One electron on the bare nuclei of C₃H₆O (SMILES C/C=C\O)

The 10 nuclei of C₃H₆O are fixed by this idealized Z-matrix, in bohr and degrees:
C1
C2 C1 2.8
C3 C2 2.55 C1 128
O4 C3 2.6 C2 127 C1 0
H5 C1 2.05 C2 110 C3 −120
H6 C1 2.05 C2 113 C3 0
H7 C1 2.05 C2 110 C3 120
H8 C2 2.05 C1 115 H5 60
H9 C3 2.05 C2 123 C1 180
H10 O4 1.85 C3 109 C2 0
One nonrelativistic electron in ℝ³ has H = −½Δ − Σ Zᵢ/rᵢ in atomic units. We enclose the deepest levels of this ion, C₃H₆O³¹⁺.

Bounds are rounded outwards (lower ones down, upper ones up). Percentages come from the printed numbers.

Near a nucleus Z, the other 9 attract by Φ + U₁ + U₂ + …, where the multipole Uₗ has the angular mean square (Mₗrˡ)²/(2l+1), so M₁ is the field. Its 1s level should be near e = −Z²/2 − Φ. Distances are shown rounded, but all sums use them unrounded.
C1: Φ = 6/2.8 + 6/4.81 + 8/5.84 + 3×1/2.05 + 1/4.11 + 1/6.67 + 1/5.005 ≈ 6.817, so e ≈ −24.817. The fields, 0.77 from C2, 0.26 from C3, 0.24 from H5, 0.24 from H6 and 5 more, combine to M₁ = 1.03; M₂ = 0.231 and M₃ = 0.208.
C2: Φ = 6/2.8 + 6/2.55 + 8/4.61 + 2×1/3.996 + 1/4.07 + 1/2.05 + 1/4.05 + 1/4.75 ≈ 7.923, so e ≈ −25.923. The fields, 0.92 from C3, 0.77 from C1, 0.38 from O4, 0.24 from H8 and 5 more, combine to M₁ = 0.960; M₂ = 0.519 and M₃ = 0.243.
C3: Φ = 6/4.81 + 6/2.55 + 8/2.6 + 2×1/6.11 + 1/5.17 + 1/3.93 + 1/2.05 + 1/3.65 ≈ 8.214, so e ≈ −26.214. The fields, 1.2 from O4, 0.92 from C2, 0.26 from C1, 0.24 from H9 and 5 more, combine to M₁ = 1.05; M₂ = 0.607 and M₃ = 0.299.
O4: Φ = 6/5.84 + 6/4.61 + 6/2.6 + 2×1/7.23 + 1/5.21 + 1/6.38 + 1/3.82 + 1/1.85 ≈ 6.065, so e ≈ −38.065. The fields, 0.89 from C3, 0.29 from H10, 0.28 from C2, 0.18 from C1 and 5 more, combine to M₁ = 1.39; M₂ = 0.380 and M₃ = 0.186.

Cutting space into disjoint balls and their exterior, with Neumann conditions, lowers every level. For a nucleus alone in a ball of radius d, the slopes of hydrogen's regular s and p solutions at Zd give floors, in units of Z²: O (d = 1.1) has its first two levels above −0.501×64 and −0.151×64; C (d = 0.9) has its first two levels above −0.504×36 and −0.183×36; H (d = 0.6) has no level under −2.557. In O4's ball the others attract by at most Σ Z/(distance − 1.1) ≈ 6/4.74 + 6/3.51 + 6/1.5 + 2×1/6.13 + 1/4.11 + 1/5.28 + 1/2.72 + 1/0.75, which rounds up to 9.5. The exterior's potential is harmonic, so it is lowest on some ball's surface. For each ball, here are that attraction, the floors under its first two levels, and the floor under the potential on its surface.
ball | others | first | second | surface
C1 | 9.7 | −27.9 | −16.3 | −16.4
C2 | 11.4 | −29.6 | −18.0 | −18.1
C3 | 12.1 | −30.3 | −18.7 | −18.8
O4 | 9.5 | −41.6 | −19.2 | −16.8
H10 (the worst H) | 12.3 | −14.9 | – | −14.0
So at most 4 levels lie under ρ = −19.2, set by O4's second level, and the ground energy is at least −41.6, against −512 for the united atom.

With that count, Temple's lower bound lies about σ²/(−19.2 − e) under the energy of a trial function with variance σ². A plain 1s has σ² ≈ M₁²/Z² + 9M₂²/2Z⁴ + 45M₃²/Z⁶. The factor 1 + Σ Uₗ(1/(lZ²) + r/((l+1)Z)), over l ≤ L, cancels those multipoles and gains about 9M₁²/4Z⁴ + 15M₂²/2Z⁶ + 525M₃²/8Z⁸.
C1: σ² ≈ 1.03²/36 + 0.231²/288 + 0.208²/1037 ≈ 0.030, and with every remainder bounded it is at most 0.030, costing 0.030/5.62 = 0.0053. Polarizing gains 0.0018 + 8.6×10⁻⁶ + 1.7×10⁻⁶, and leaves σ² ≤ 0.00040, 0.00010, 4.5×10⁻⁵ for L = 1, 2, 3.
C2: σ² ≈ 0.960²/36 + 0.519²/288 + 0.243²/1037 ≈ 0.027, and with every remainder bounded it is at most 0.027, costing 0.027/6.72 = 0.0040. Polarizing gains 0.0016 + 4.3×10⁻⁵ + 2.3×10⁻⁶, and leaves σ² ≤ 0.0012, 0.00012, 3.4×10⁻⁵ for L = 1, 2, 3.
C3: σ² ≈ 1.05²/36 + 0.607²/288 + 0.299²/1037 ≈ 0.032, and with every remainder bounded it is at most 0.033, costing 0.033/7.01 = 0.0047. Polarizing gains 0.0019 + 5.9×10⁻⁵ + 3.5×10⁻⁶, and leaves σ² ≤ 0.0015, 0.00017, 4.8×10⁻⁵ for L = 1, 2, 3.
O4: σ² ≈ 1.39²/64 + 0.380²/910 + 0.186²/5825 ≈ 0.030, and with every remainder bounded it is at most 0.031, costing 0.031/18.9 = 0.0016. Polarizing gains 0.0011 + 4.1×10⁻⁶ + 1.4×10⁻⁷, and leaves σ² ≤ 0.00022, 1.7×10⁻⁵, 9.5×10⁻⁶ for L = 1, 2, 3.

Lehmann's method treats the 4 functions together: if (H−λ)(H−ρ) is negative on the span of m of them, m levels lie between λ and ρ. Terms between sites are bounded by Cauchy–Schwarz. This and Ritz's upper bounds take 0.5 s of interval arithmetic. The table has each level's enclosure without polarization, its widths before rounding as L grows, and the best enclosure.
level | near | L=0 | widths at L=1, 2, 3 | best | width/Φ
1 | O4 | [−38.0662, −38.0645] | 1×10⁻⁵, 8×10⁻⁷, 4×10⁻⁷ | [−38.0655762, −38.0655756] | 1×10⁻⁵%
2 | C3 | [−26.2189, −26.2142] | 0.0002, 3×10⁻⁵, 1×10⁻⁵ | [−26.21622, −26.21620] | 0.0002%
3 | C2 | [−25.9275, −25.9234] | 0.0002, 2×10⁻⁵, 8×10⁻⁶ | [−25.925125, −25.925116] | 0.0001%
4 | C1 | [−24.8220, −24.8166] | 7×10⁻⁵, 2×10⁻⁵, 8×10⁻⁶ | [−24.818504, −24.818495] | 0.0001%

The C levels spread over at least 1.39, from C3 up to C1. To more digits C3's e is in [−26.2142293, −26.2142292], so level 2 lies between 0.00197 and 0.00200 below it. The balls' −41.6 was 9.3% too low.